A lower bound worked in full for diazirine (CH₂N₂) with C–H at 1.3 Å, (4e, 4o)

The model geometry is C2v, with these bond lengths in Å: each C–N 1.46; N1–N2 1.22; each C–H 1.09. Angle: H1–C–N1 118°. Dihedral: H1–C–N1–N2 about −104°. From there C–H1 and C–H2 are set to 1.3 Å, the pieces moving rigidly. H is the Coulomb Hamiltonian of 4 electrons in the 4 natural orbitals of a ¹A₁ CASSCF/cc-pVDZ solution, with 9 inner orbitals (5 a₁, 3 b₁, 1 b₂) kept full.

Orbitals (C2v labels; main atomic weights):
1 (a₁): σ(C–H); H 1s 41%, C 2s 34%
2 (b₂): σ(C–H); H 1s 50%, C 2p 48%
3 (a₁): σ*(C–H); H 1s 57%, C 2s 28%
4 (b₂): σ*(C–H); H 1s 49%, C 2p 45%

With E_pq = Σ_σ a†_pσ a_qσ, and leaving out the constant energy of the nuclei and inner orbitals, H = Σ h_pq E_pq + ½ Σ (pq|rs)(E_pq E_rs − δ_qr E_ps). The integrals below, rounded to whole millihartrees (mEh), define this finite model, whose lower bounds say nothing about the continuum. Those not related to them by permutation symmetry are zero.
h₁₁ = −2086, h₂₂ = −1833, h₃₃ = −1376, h₄₄ = −1285, h₁₃ = −214, h₂₄ = 166
(11|11) = 542, (22|22) = 479, (33|33) = 531, (44|44) = 559, (11|22) = 485, (11|33) = 517, (11|44) = 503, (22|33) = 479, (22|44) = 494, (33|44) = 510
(12|12) = 138, (13|13) = 117, (14|14) = 51, (23|23) = 82, (24|24) = 118, (34|34) = 135
(11|13) = 86, (11|24) = −59, (12|14) = 10, (12|23) = −60, (12|34) = −127, (13|22) = 32, (13|24) = −99, (13|33) = 58, (13|44) = 71, (14|23) = −57, (14|34) = −20, (22|24) = −40, (23|34) = 68, (24|33) = −29, (24|44) = −87

Enclose its lowest singlet energy E by a trial state and a certificate short enough to check.

Energy bounds are rounded outwards (lower ones down, upper ones up), and floors on eigenvalues and the certificate's constant are rounded down. Gaps come from the printed energies.

The determinant Φ with occupations |2200⟩ has E₀ = 2h₁₁ + 2h₂₂ + (11|11) + (22|22) + 4(11|22) − 2(12|12) = −5153. These orthogonal functions have its spin:
E₃₁E₄₂Φ, with squared norm 4 and coupling to Φ 4(13|24) − 2(14|23) = −282
E₄₂²Φ/2, with coupling to Φ (24|24) = 118, lies −2h₂₂ + 2h₄₄ − (22|22) + (44|44) − 4(11|22) + 4(11|44) + 2(12|12) − 2(14|14) = 1422 above it
E₃₁²Φ/2, with coupling to Φ (13|13) = 117
E₃₂²Φ/2, with coupling to Φ (23|23) = 82
E₄₁²Φ/2, with coupling to Φ (14|14) = 51
On Φ and these, H − E₀ has the lower triangle [0; −282, 6372; 118, −142, 1422; 117, −142, 0, 1497; 82, 368, 135, 138, 1136; 51, 368, 138, 135, 0, 1695]. The coefficients 1, 0.05, −0.07, −0.06, −0.07, −0.03 give E ≤ −5153 − 36.2073/1.0243 ≤ −5188.34. Full CI, which is numerically exact, gives E ≤ −5200.058, so the correlation energy E₀ − E is 47.058 mEh.

On 4 electrons, H is a sum over pairs of K = (h + h′)/3 + v, where h and h′ act on the pair's two electrons and v is their repulsion. A singlet has on average 3 singlet and 3 triplet pairs. Each costs at least K's lowest eigenvalue for its spin (the D condition). The normalized pair 11 has 2×(−2086)/3 + 542 = −848.7, and 12 has (−2086 − 1833)/3 + 485 ± 138. Here are K's blocks, as rounded lower triangles, each with a floor on its eigenvalues that was proved by exact elimination.
Singlet 11, 13, 22, 24, 33, 44: [−848.7; 20.7, −520.0; 138.0, −84.9, −743.0; 14.1, −184.0, 21.7, −427.3; 117.0, −18.9, 82.0, 96.2, −386.3; 51.0, −28.3, 118.0, −44.8, 135.0, −297.7] ≥ −960.4
Singlet 12, 14, 23, 34: [−683.3; 6.3, −569.7; −99.3, −226.0, −508.7; −156.0, −20.3, 94.3, −242.0] ≥ −804.2
Triplet 12, 14, 23, 34: [−959.3; −13.7, −671.7; −20.7, −28.0, −672.7; −42.0, 19.7, 41.7, −512.0] ≥ −964.9
Triplet 13, 24: [−754.0; −70.0, −663.3] ≥ −792.1
So E ≥ −3×960.4 − 3×964.9 = −5775.9, a gap of 1224% of the correlation energy.

Holes give the Q condition. The full shell has the Fock elements F₁₁ = −2086 + 542 + 2×485 − 138 + 2×517 − 117 + 2×503 − 51 = 1160, F₂₂ = −1833 + 479 + 2×485 − 138 + 2×479 − 82 + 2×494 − 118 = 1224, F₃₃ = −1376 + 531 + 2×517 − 117 + 2×479 − 82 + 2×510 − 135 = 1833, F₄₄ = −1285 + 559 + 2×503 − 51 + 2×494 − 118 + 2×510 − 135 = 1984, F₁₃ = 216 and F₂₄ = −215, and the energy tr(h + F) = −379. Its 4 holes have −F for h and the same repulsion, and form 3 singlet and 3 triplet pairs.
Singlet 11, 13, 22, 24, 33, 44: [−231.3; 19.8, −363.7; 138.0, −84.9, −337.0; 14.1, −184.0, 44.8, −457.3; 117.0, −19.8, 82.0, 96.2, −691.0; 51.0, −28.3, 118.0, −21.7, 135.0, −763.7] ≥ −890.7
Singlet 12, 14, 23, 34: [−171.7; 22.7, −494.0; −100.0, −226.0, −458.0; −156.0, −21.0, 110.7, −627.3] ≥ −742.8
Triplet 12, 14, 23, 34: [−447.7; 2.7, −596.0; −20.0, −28.0, −622.0; −42.0, 19.0, 25.3, −897.3] ≥ −904.7
Triplet 13, 24: [−597.7; −70.0, −693.3] ≥ −730.3
So E ≥ −379 − 3×890.7 − 3×904.7 = −5765.2, a gap of 1201%.

Subtracting squares first does better. Let γ_pq = ⟨E_pq⟩ and Γ_pq,rs = Σ_στ ⟨a†_pσ a†_qτ a_sτ a_rσ⟩ = Γ_qp,sr = Γ_rs,pq in a real state, so that ⟨H⟩ = Σ h_pq γ_pq + ½ Σ (pr|qs) Γ_pq,rs. ‖B‖² is ⟨B†B⟩ summed over any spin components, P†_pq = a†_p↑a†_q↓ + a†_q↑a†_p↓ (one term if p = q), and T†_pq creates a normalized triplet pair.
s₁ = ‖P†₁₂ − 0.39P†₂₃ + 0.26P†₁₄ − 0.12P†₃₄‖² = 2.4682 − 1.0676γ₁₁ − 1.1521γ₂₂ − 0.1665γ₃₃ − 0.082γ₄₄ + 0.8424γ₁₃ − 0.6136γ₂₄ + Γ₁₂,₁₂ + Γ₁₂,₂₁ + 0.0676Γ₁₄,₁₄ + 0.0676Γ₁₄,₄₁ + 0.1521Γ₂₃,₂₃ + 0.1521Γ₂₃,₃₂ + 0.0144Γ₃₄,₃₄ + 0.0144Γ₃₄,₄₃ + 0.52Γ₁₂,₁₄ − 0.78Γ₁₂,₂₃ − 0.78Γ₁₂,₃₂ − 0.24Γ₁₂,₃₄ + 0.52Γ₁₂,₄₁ − 0.24Γ₁₂,₄₃ − 0.2028Γ₁₄,₂₃ − 0.2028Γ₁₄,₃₂ − 0.0624Γ₁₄,₃₄ − 0.0624Γ₁₄,₄₃ + 0.0936Γ₂₃,₃₄ + 0.0936Γ₂₃,₄₃
s₂ = ‖P†₂₂ + 0.94P†₁₁ + 0.16P†₃₃ + 0.12P†₄₄‖² = 1.9236 − 0.8836γ₁₁ − γ₂₂ − 0.0256γ₃₃ − 0.0144γ₄₄ + 0.4418Γ₁₁,₁₁ + 0.5Γ₂₂,₂₂ + 0.0128Γ₃₃,₃₃ + 0.0072Γ₄₄,₄₄ + 0.94Γ₁₁,₂₂ + 0.1504Γ₁₁,₃₃ + 0.1128Γ₁₁,₄₄ + 0.16Γ₂₂,₃₃ + 0.12Γ₂₂,₄₄ + 0.0192Γ₃₃,₄₄
s₃ = ‖T†₁₃ − 0.61T†₂₄‖² = 4.1163 − 1.5γ₁₁ − 0.55815γ₂₂ − 1.5γ₃₃ − 0.55815γ₄₄ + 0.5Γ₁₃,₁₃ − 0.5Γ₁₃,₃₁ + 0.18605Γ₂₄,₂₄ − 0.18605Γ₂₄,₄₂ − 0.61Γ₁₃,₂₄ + 0.61Γ₁₃,₄₂
s₄ = ‖E₁₃ − 0.95E₂₄ + 0.18E₃₁ − 0.17E₄₂‖² = 0.0324γ₁₁ + 0.0289γ₂₂ + γ₃₃ + 0.9025γ₄₄ + 1.0324Γ₁₃,₃₁ + 0.9314Γ₂₄,₄₂ + 0.36Γ₁₁,₃₃ − 0.682Γ₁₂,₃₄ − 1.9612Γ₁₄,₃₂ + 0.323Γ₂₂,₄₄
s₅ = ‖P†₂₂ + 0.56P†₂₄ − 0.47P†₁₃ + 0.1P†₄₄‖² = 2.079 − 0.2209γ₁₁ − 1.3136γ₂₂ − 0.2209γ₃₃ − 0.3236γ₄₄ − 1.232γ₂₄ + 0.2209Γ₁₃,₁₃ + 0.2209Γ₁₃,₃₁ + 0.5Γ₂₂,₂₂ + 0.3136Γ₂₄,₂₄ + 0.3136Γ₂₄,₄₂ + 0.005Γ₄₄,₄₄ − 0.94Γ₁₃,₂₂ − 0.5264Γ₁₃,₂₄ − 0.5264Γ₁₃,₄₂ − 0.094Γ₁₃,₄₄ + 1.12Γ₂₂,₂₄ + 0.1Γ₂₂,₄₄ + 0.112Γ₂₄,₄₄
s₆ = ‖E₁₄ − 0.61E₁₂ + 0.45E₂₃‖² = 0.3721γ₂₂ + 0.2025γ₃₃ + γ₄₄ − 1.22γ₂₄ + 0.3721Γ₁₂,₂₁ + Γ₁₄,₄₁ + 0.2025Γ₂₃,₃₂ − 1.22Γ₁₂,₄₁ − 0.549Γ₁₃,₂₂ + 0.9Γ₁₃,₄₂
s₇ = ‖E₂₃ − 0.84E₁₄ + 0.1E₃₂ − 0.06E₄₁‖² = 0.0036γ₁₁ + 0.01γ₂₂ + γ₃₃ + 0.7056γ₄₄ + 0.7092Γ₁₄,₄₁ + 1.01Γ₂₃,₃₂ + 0.1008Γ₁₁,₄₄ − 0.288Γ₁₂,₄₃ − 1.692Γ₁₃,₄₂ + 0.2Γ₂₂,₃₃
s₈ = ‖P†₂₃ + 0.38P†₁₄ + 0.29P†₁₂ − 0.03P†₃₄‖² = 2.4588 − 0.2285γ₁₁ − 1.0841γ₂₂ − 1.0009γ₃₃ − 0.1453γ₄₄ − 0.5572γ₁₃ − 0.1604γ₂₄ + 0.0841Γ₁₂,₁₂ + 0.0841Γ₁₂,₂₁ + 0.1444Γ₁₄,₁₄ + 0.1444Γ₁₄,₄₁ + Γ₂₃,₂₃ + Γ₂₃,₃₂ + 0.0009Γ₃₄,₃₄ + 0.0009Γ₃₄,₄₃ + 0.2204Γ₁₂,₁₄ + 0.58Γ₁₂,₂₃ + 0.58Γ₁₂,₃₂ − 0.0174Γ₁₂,₃₄ + 0.2204Γ₁₂,₄₁ − 0.0174Γ₁₂,₄₃ + 0.76Γ₁₄,₂₃ + 0.76Γ₁₄,₃₂ − 0.0228Γ₁₄,₃₄ − 0.0228Γ₁₄,₄₃ − 0.06Γ₂₃,₃₄ − 0.06Γ₂₃,₄₃

In ⟨H⟩ − 138s₁ − 142.6s₂ − 116.3s₃ − 189.2s₄ − 93s₅ − 44.8s₆ − 156s₇ − 5s₈, these coefficients change:
constant: −2.4682×138 − 1.9236×142.6 − 4.1163×116.3 − 2.079×93 − 2.4588×5 ≥ −1299.29
γ₁₁: −2086 + 1.0676×138 + 0.8836×142.6 + 1.5×116.3 − 0.0324×189.2 + 0.2209×93 − 0.0036×156 + 0.2285×5 ≈ −1623.23
γ₂₂: −1833 + 1.1521×138 + 142.6 + 0.55815×116.3 − 0.0289×189.2 + 1.3136×93 − 0.3721×44.8 − 0.01×156 + 1.0841×5 ≈ −1362.61
γ₃₃: −1376 + 0.1665×138 + 0.0256×142.6 + 1.5×116.3 − 189.2 + 0.2209×93 − 0.2025×44.8 − 156 + 1.0009×5 ≈ −1503.65
γ₄₄: −1285 + 0.082×138 + 0.0144×142.6 + 0.55815×116.3 − 0.9025×189.2 + 0.3236×93 − 44.8 − 0.7056×156 + 0.1453×5 ≈ −1501.52
γ₁₃: −428 − 0.8424×138 + 0.5572×5 ≈ −541.47
γ₂₄: 332 + 0.6136×138 + 1.232×93 + 1.22×44.8 + 0.1604×5 ≈ 586.71
Γ₁₁,₁₁: 271 − 0.4418×142.6 ≈ 208
Γ₁₂,₁₂: 485 − 138 − 0.0841×5 ≈ 346.58
Γ₁₂,₂₁: 138 − 138 − 0.3721×44.8 − 0.0841×5 ≈ −17.09
Γ₁₃,₁₃: 517 − 0.5×116.3 − 0.2209×93 ≈ 438.31
Γ₁₃,₃₁: 117 + 0.5×116.3 − 1.0324×189.2 − 0.2209×93 ≈ −40.72
Γ₁₄,₁₄: 503 − 0.0676×138 − 0.1444×5 ≈ 492.95
Γ₁₄,₄₁: 51 − 0.0676×138 − 44.8 − 0.7092×156 − 0.1444×5 ≈ −114.49
Γ₂₂,₂₂: 239.5 − 0.5×142.6 − 0.5×93 = 121.7
Γ₂₃,₂₃: 479 − 0.1521×138 − 5 ≈ 453.01
Γ₂₃,₃₂: 82 − 0.1521×138 − 0.2025×44.8 − 1.01×156 − 5 ≈ −110.62
Γ₂₄,₂₄: 494 − 0.18605×116.3 − 0.3136×93 ≈ 443.2
Γ₂₄,₄₂: 118 + 0.18605×116.3 − 0.9314×189.2 − 0.3136×93 ≈ −65.75
Γ₃₃,₃₃: 265.5 − 0.0128×142.6 ≈ 263.67
Γ₃₄,₃₄: 510 − 0.0144×138 − 0.0009×5 ≈ 508.01
Γ₃₄,₄₃: 135 − 0.0144×138 − 0.0009×5 ≈ 133.01
Γ₄₄,₄₄: 279.5 − 0.0072×142.6 − 0.005×93 ≈ 278.01
Γ₁₁,₂₂: 138 − 0.94×142.6 ≈ 3.96
Γ₁₁,₃₃: 117 − 0.1504×142.6 − 0.36×189.2 ≈ 27.44
Γ₁₁,₄₄: 51 − 0.1128×142.6 − 0.1008×156 ≈ 19.19
Γ₁₂,₁₄: −118 − 0.52×138 − 0.2204×5 ≈ −190.86
Γ₁₂,₂₃: −120 + 0.78×138 − 0.58×5 = −15.26
Γ₁₂,₃₂: 64 + 0.78×138 − 0.58×5 = 168.74
Γ₁₂,₃₄: −198 + 0.24×138 + 0.682×189.2 + 0.0174×5 ≈ −35.76
Γ₁₂,₄₁: 20 − 0.52×138 + 1.22×44.8 − 0.2204×5 ≈ 1.79
Γ₁₂,₄₃: −114 + 0.24×138 + 0.288×156 + 0.0174×5 ≈ −35.87
Γ₁₃,₂₂: −120 + 0.94×93 + 0.549×44.8 ≈ −7.98
Γ₁₃,₂₄: −254 + 0.61×116.3 + 0.5264×93 ≈ −134.1
Γ₁₃,₄₂: −114 − 0.61×116.3 + 0.5264×93 − 0.9×44.8 + 1.692×156 ≈ 87.64
Γ₁₃,₄₄: −40 + 0.094×93 ≈ −31.26
Γ₁₄,₂₃: −254 + 0.2028×138 − 0.76×5 ≈ −229.81
Γ₁₄,₃₂: −198 + 0.2028×138 + 1.9612×189.2 − 0.76×5 ≈ 197.25
Γ₁₄,₃₄: 142 + 0.0624×138 + 0.0228×5 ≈ 150.73
Γ₁₄,₄₃: −40 + 0.0624×138 + 0.0228×5 ≈ −31.27
Γ₂₂,₂₄: −80 − 1.12×93 = −184.16
Γ₂₂,₃₃: 82 − 0.16×142.6 − 0.2×156 ≈ 27.98
Γ₂₂,₄₄: 118 − 0.12×142.6 − 0.323×189.2 − 0.1×93 ≈ 30.48
Γ₂₃,₃₄: 136 − 0.0936×138 + 0.06×5 ≈ 123.38
Γ₂₃,₄₃: −58 − 0.0936×138 + 0.06×5 ≈ −70.62
Γ₂₄,₄₄: −174 − 0.112×93 ≈ −184.42
Γ₃₃,₄₄: 135 − 0.0192×142.6 ≈ 132.26
Sharing each, unrounded, among its equal moments gives new integrals, and a new K.
Singlet 11, 13, 22, 24, 33, 44: [−666.15; −6.00, −644.71; 3.96, −5.65, −665.01; 14.14, −23.23, 8.07, −577.26; 27.44, −45.60, 27.98, 96.17, −475.08; 19.19, −22.10, 30.48, 7.89, 132.26, −445.00] ≥ −670.06
Singlet 12, 14, 23, 34: [−665.79; 3.25, −663.12; −13.50, −16.28, −613.03; −35.81, −30.52, 124.17, −360.71] ≥ −670.07
Triplet 12, 14, 23, 34: [−631.61; 1.46, −434.15; −1.76, −213.53, −391.79; 0.05, 0.76, −0.79, −626.72] ≥ −631.63
Triplet 13, 24: [−563.26; −110.87, −445.77] ≥ −629.99
So E ≥ −1299.29 − 3×670.07 − 3×631.63 = −5204.39, a gap of 9.2%, and with the short trial state −5204.39 ≤ E ≤ −5188.34.

What each square buys, with the weights optimized afresh each time:
square | E ≥ with those up to it | E ≥ with all but it
s₁ | −5534 | −5479
s₂ | −5372.3 | −5463
s₃ | −5287.0 | −5272.1
s₄ | −5260.1 | −5259.7
s₅ | −5242.8 | −5250.6
s₆ | −5216.3 | −5242.0
s₇ | −5204.9 | −5216.1
s₈ | −5204.2 | −5204.9

A semidefinite program over all squares of aa, a†a† and a†a (DQG) certifies −5200.628 (a gap of 1.2%, in 0.06 s). Adding T1 and T2′, the sums of two squares of cubic operators whose three-electron terms cancel, gives −5200.059 (exact but for rounding).